Sum-rule bounds on the polarizability of CBr⁺

CBr⁺ has a bond of 1.70 Å, with z pointing from C to Br. Ĥ is the Coulomb Hamiltonian of 8 electrons (32 more are frozen) in 8 orbitals: 9σ² 10σ² 4π⁴ of Hartree–Fock (RHF) in aug-cc-pVDZ, and the 4 virtual combinations spanning their coupled response to an electric field along z. Its rounded integrals define a finite-basis problem, not the continuum one. Energies are in Eh, with totals counted from E(RHF) = −2609.789 Eh. The Fock levels are 9σ −1.071 (56% on Br), 10σ −0.795 (74% on C), 4π −0.790 (83% on Br), v₁ −0.234, v₂ −0.029 and v₃ 0.279. Percentages are uncertified weights of orbitals on atoms and, below, of vectors in excitations i → a of the RHF determinant (only the largest are listed).

ψ is the lowest of 492 ¹A₁ states (in C₂v). An excited state n, at ω above it, has strength s = |⟨n|Z|ψ⟩|², where Z sums the electrons' coordinates. Bound α_zz = 2Σs/ω in atomic units, from the sums m_k = Σsωᵏ, which are expectation values in ψ, and a sharp floor under ω. Bounds are rounded outwards. Widths are taken from the printed bounds; other table entries, intermediate steps and diagnostics use unrounded values.

Z takes ψ into 491 excited ¹A₁ states, as 48% 4π → v₁ and 38% 10σ → v₂. The lowest (95% 4π → v₁) has ω ≥ Δ = 0.272. Both ψ and Δ come from an untimed diagonalization, and are then verified. The sums are m₀ = 8.35796, m₁ = 4.47730, m₂ = 2.52984 and m₃ = 1.56290. Putting every ω at Δ gives Unsöld's α_zz ≤ 2m₀/Δ = 16.716/0.272 ≈ 61.5. The mean is a₁ = m₁/m₀ = 0.53569, so by convexity α_zz ≥ 16.716/0.53569 ≈ 31.2. With the variance b₁² = m₂/m₀ − a₁² ≈ 0.01572, the worst case is a 2×2 matrix with elements a₁, b₁ and a* that has one level at Δ. That needs a* = 0.272 + 0.01572/(0.53569 − 0.272) ≈ 0.3316, so α_zz ≤ 16.716/(0.53569 − 0.01572/0.3316) ≈ 34.3. From m₃ the true element is a₂ ≈ 1.045, and 16.716/(0.53569 − 0.01572/1.045) ≈ 32.10 is a lower bound again. In general the sums through m_2k fix k Lanczos steps, and α_zz = 2m₀/(a₁ − b₁²/(a₂ − b₂²/…)). As the derivatives of 1/ω alternate in sign, this is too low when cut off after a_k (Gauss), and too high when closed by the a* that puts a pole at Δ (Radau):
k | a_k | b_k | a* | α_zz ≥ | ≤ | width/middle
1 | 0.5357 | 0.1254 | 0.3316 | 31.2 | 34.3 | 9.5%
2 | 1.045 | 0.6295 | 0.8276 | 32.10 | 32.92 | 2.5%
3 | 1.984 | 0.6971 | 0.6920 | 32.32 | 32.51 | 0.59%
4 | 2.031 | 1.006 | 1.028 | 32.365 | 32.418 | 0.16%
5 | 2.078 | 1.030 | 1.283 | 32.380 | 32.401 | 0.065%
6 | 2.497 | 1.110 | 1.286 | 32.3870 | 32.3941 | 0.022%

The 6 steps take 0.7 ms. At k = 2, Gauss puts the rounded strengths 7.928 at 0.506 and 0.430 at 1.074, and Radau 0.753 at 0.272, 7.535 at 0.552 and 0.070 at 1.584. The uncertified spectrum's main lines are 0.707 at 0.378 (68% 4π → v₁), 6.03 at 0.500 (59% 10σ → v₂) and 0.676 at 0.678 (63% 10σ 4π → v₁ v₂). Radau's pole at Δ gives 17% of its bound, but that level is dark. The upper side has 65% of the unrounded slack. The oscillator strengths sum to 2m₁ = 8.95, against 8 active electrons, and Kirkwood's continuum formula 4m₀²/8 = 34.93 is no lower bound here: it exceeds the upper one.

For comparison, coupled Hartree–Fock with all electrons and all of aug-cc-pVDZ gives α_zz = 32.3 (uncertified). At a frequency ν < 0.272, 2/ω becomes 1/(ω − ν) + 1/(ω + ν). At k = 6, the ν² coefficient of α_zz lies in [131.84, 132.82], and α_zz(ν) in:
ν | k = 1 | k = 2 | k = 6
0.082 | [31.9, 35.9] | [32.9, 34.1] | [33.300, 33.317]
0.16 | [34.2, 42.1] | [35.5, 38.4] | [36.195, 36.274]
0.24 | [39.0, 78.6] | [41.2, 58.8] | [42.6, 43.8]

Changing C–Br from 1.70 Å, with new orbitals:
C–Br | Δ | m₀ | a₁ | b₁ | α_zz at k = 1 | at k = 6
1.50 Å | 0.323 | 7.433 | 0.5685 | 0.120 | [26.1, 28.0] | [26.9662, 26.9675]
2.00 Å | 0.227 | 9.534 | 0.4819 | 0.130 | [39.5, 45.0] | [41.089, 41.110]

So α_zz rises at each step from 1.50 Å to 2.00 Å.